Three biased qubits on a chain with XY exchange, and one mode with longitudinal coupling

With Pauli matrices X, Y, Z and an untruncated oscillator a, in units of a's quantum,
H = 0.5(X₁ + Z₁ + X₂ + Z₂ + X₃ + Z₃) − 0.25(X₁X₂ + Y₁Y₂ + X₂X₃ + Y₂Y₃) + a†a + 0.6(Z₁ − Z₃)(a + a†).
Bound the ground energy E from below, by sums of squares and by constraints on the ground state's moments.

Bounds are rounded outwards (lower ones down, upper ones up). Gaps and percentages come from the printed numbers, unless stated otherwise.

H is real and commutes with the relabelling (3 → 1, 1 → 3, a → −a). A Ritz state with up to 12 quanta gives E ≤ −2.78702905, which is S ≈ 0.334 below the uncoupled level at −2.453. Dropping the square A†A with A = 0.6(Z₁ − Z₃) + a leaves −0.72 + 0.5(X₁ + Z₁ + X₂ + Z₂ + X₃ + Z₃) − 0.25(X₁X₂ + Y₁Y₂ + X₂X₃ + Y₂Y₃) + 0.72Z₁Z₃, so E ≥ −3.1779, a gap of 1.2 S.

Any other squares A†A may be dropped too, if what remains acts on the qubits alone. Letting A combine a, a† and qubit operators of the same symmetry gives −2.8192, closing 92% of that gap. Further terms in A, the best pair first, with the runners-up in brackets:
Z₁Z₃a and Z₁Z₃a†: −2.7940, 98% closed (in their place, the pair with Z₁X₂Z₃a would reach about −2.7946 and that with Z₁Z₂Z₃a −2.8015).
X₁X₃a and X₁X₃a†: −2.7902, 99% closed (in their place, the pair with Y₁Y₃a would reach about −2.7902 and that with X₁X₂X₃a −2.7907).
(i(Y₁a + Y₃a)) and (i(Y₁a† + Y₃a†)): −2.7884, 99.6% closed (in their place, the pair with (X₁Z₃a + Z₁X₃a) would reach about −2.7885 and that with (X₁a + X₃a) −2.7885).

Pruned and rounded, such a certificate is H = R + Σ Qᵢⱼvᵢ†vⱼ, with Q positive semidefinite and given by its lower triangle:
v = (i(Y₁ − Y₃), Z₁ − Z₃, i(X₁Y₂ − Y₂X₃), i(Y₁X₂ − X₂Y₃), i(X₁Y₃ − Y₁X₃), X₁Z₃ − Z₁X₃, i(Y₁Z₃ − Z₁Y₃), a, a†),
Q = [0.143; 0.215, 0.41; 0.053, 0.08, 0.022; −0.018, −0.027, −0.007, 0.004; −0.018, −0.027, −0.007, 0.002, 0.004; −0.04, −0.032, −0.015, 0.005, 0.005, 0.024; −0.038, −0.057, −0.014, 0.005, 0.005, 0.011, 0.012; 0.13, 0.442, 0.048, −0.016, −0.016, 0.051, −0.035, 0.859; 0.13, 0.158, 0.048, −0.016, −0.016, −0.051, −0.035, 0, 0.141].
Expanding reproduces H's terms with oscillators, here up to adjoints and relabelling:
Z₁a: 0.442 + 0.158 = 0.6
a†a: 0.859 + 0.141 = 1
iY₁a: −0.13 + 0.13 = 0
iX₁Y₂a: −0.048 + 0.048 = 0
iY₁X₂a: 0.016 − 0.016 = 0
iX₁Y₃a: 0.016 − 0.016 = 0
X₁Z₃a: 0.051 − 0.051 = 0
iY₁Z₃a: 0.035 − 0.035 = 0
What remains is R = −1.379 − 0.04(X₁ + X₃) + 0.598(Z₁ + Z₃) + 0.572X₂ + 0.5Z₂ − 0.192(X₁X₂ + X₂X₃) − 0.076(Y₁Y₂ + Y₂Y₃) − 0.01(Z₁X₂ + X₂Z₃) + 0.014(Z₁Z₂ + Z₂Z₃) − 0.2X₁X₃ + 0.124(X₁Z₃ + Z₁X₃) + 0.234Y₁Y₃ + 0.668Z₁Z₃ + 0.02(X₁X₂X₃ + Z₁X₂Z₃) + 0.136(X₁Y₂Y₃ + Y₁Y₂X₃) − 0.072Y₁X₂Y₃, whose lowest eigenvalue gives E ≥ −2.866. This short version closes 80% of the first gap.

Allowing every A that is linear in the oscillator is the same as minimizing ⟨H⟩ over moments of degree 2 with all ⟨A†A⟩ ≥ 0, and gives −2.7881. An eigenstate also has ⟨[H, O]⟩ = 0, which that optimum violates. Of the most violated cases, these four gain most, with shares from unrounded bounds:
[H, Z₁a] = −0.6 + 0.6Z₁Z₃ − iY₁a − Z₁a − 0.5i(X₁Y₂a − Y₁X₂a) has the mean 0.0046. Imposed alone, it closes 2.4% of what is left.
[H, Z₁X₂a] = −0.6X₂ + 0.6Z₁X₂Z₃ + 0.5iY₁a − i(Y₁X₂a − Z₁Y₂a) − Z₁X₂a + 0.5iZ₁Z₂Y₃a has the mean −0.0039. Imposed alone, it closes 1.4% of what is left.
[H, Z₁a²] = −1.2a + 1.2Z₁Z₃a − iY₁a² − 2Z₁a² − 0.5i(X₁Y₂a² − Y₁X₂a²) has the mean −0.0065. Imposed alone, it closes 1.3% of what is left.
[H, Z₁X₂a²] = −1.2X₂a + 1.2Z₁X₂Z₃a + 0.5iY₁a² − i(Y₁X₂a² − Z₁Y₂a²) − 2Z₁X₂a² + 0.5iZ₁Z₂Y₃a² has the mean 0.0063. Imposed alone, it closes 1.2% of what is left.
A ground state has ⟨O†[H, O]⟩ ≥ 0 as well, since O cannot lower its energy. One case limits the fourth moment:
O = a²: ⟨1.2(Z₁a†²a − Z₃a†²a) + 2a†²a²⟩ ≤ 0.

In the table O runs over the products whose commutator fits the degree, and ⟨Oᵢ†[H, Oⱼ]⟩ is a positive matrix. A row keeps the bound from a subset of its constraints if that came out higher.
constraints | moments | lower bound | gap/S | time
degree 2: squares | 111 | −2.7881 | 0.0032 | 20 ms
and [H, O] | 111 | −2.787052 | 6.9e-5 | 30 ms
and O†[H, O] | 111 | −2.78702908* | 9.0e-8 | 0.8 s
degree 4: squares alone | 263 | −2.7881 | 0.0032 | 0.2 s
and O†[H, O] for O = a² | 263 | −2.78717 | 4.2e-4 | 0.2 s
and [H, O] | 263 | −2.7870337 | 1.4e-5 | 0.2 s
and O†[H, O] | 263 | −2.78702908* | 9.0e-8 | 7 s
*Proved, but the solver was too inaccurate to tell whether these constraints give more.
Squares of degree 4 alone gain nothing, as their quartic terms cannot cancel. The solver's residuals are bounded with the ground state's ‖aᵏψ‖ ≤ 1.2ᵏ, which follows from taking those powers for O. Maximizing ⟨H⟩ under the last row's constraints gives E ≤ −2.78657 with no trial state.

With ⟨H⟩ held below the Ritz bound, the sixth row encloses these moments of the equal mixture of ground states:
moment | first row's optimum (uncertified) | proved
⟨X₁⟩ | −0.699 | [−0.7003, −0.7002]
⟨Z₁⟩ | −0.278 | [−0.2780, −0.2778]
⟨X₂⟩ | −0.841 | [−0.8413, −0.8412]
⟨Z₂⟩ | −0.493 | [−0.4931, −0.4930]
⟨X₁X₂⟩ | 0.613 | [0.6146, 0.6147]
⟨Y₁Y₂⟩ | 0.138 | [0.1385, 0.1386]
⟨Z₁a⟩ | −0.508 | [−0.5045, −0.5043]
⟨a²⟩ | 0.609 | [0.6052, 0.6054]
⟨a†a⟩ | 0.451 | [0.4453, 0.4455]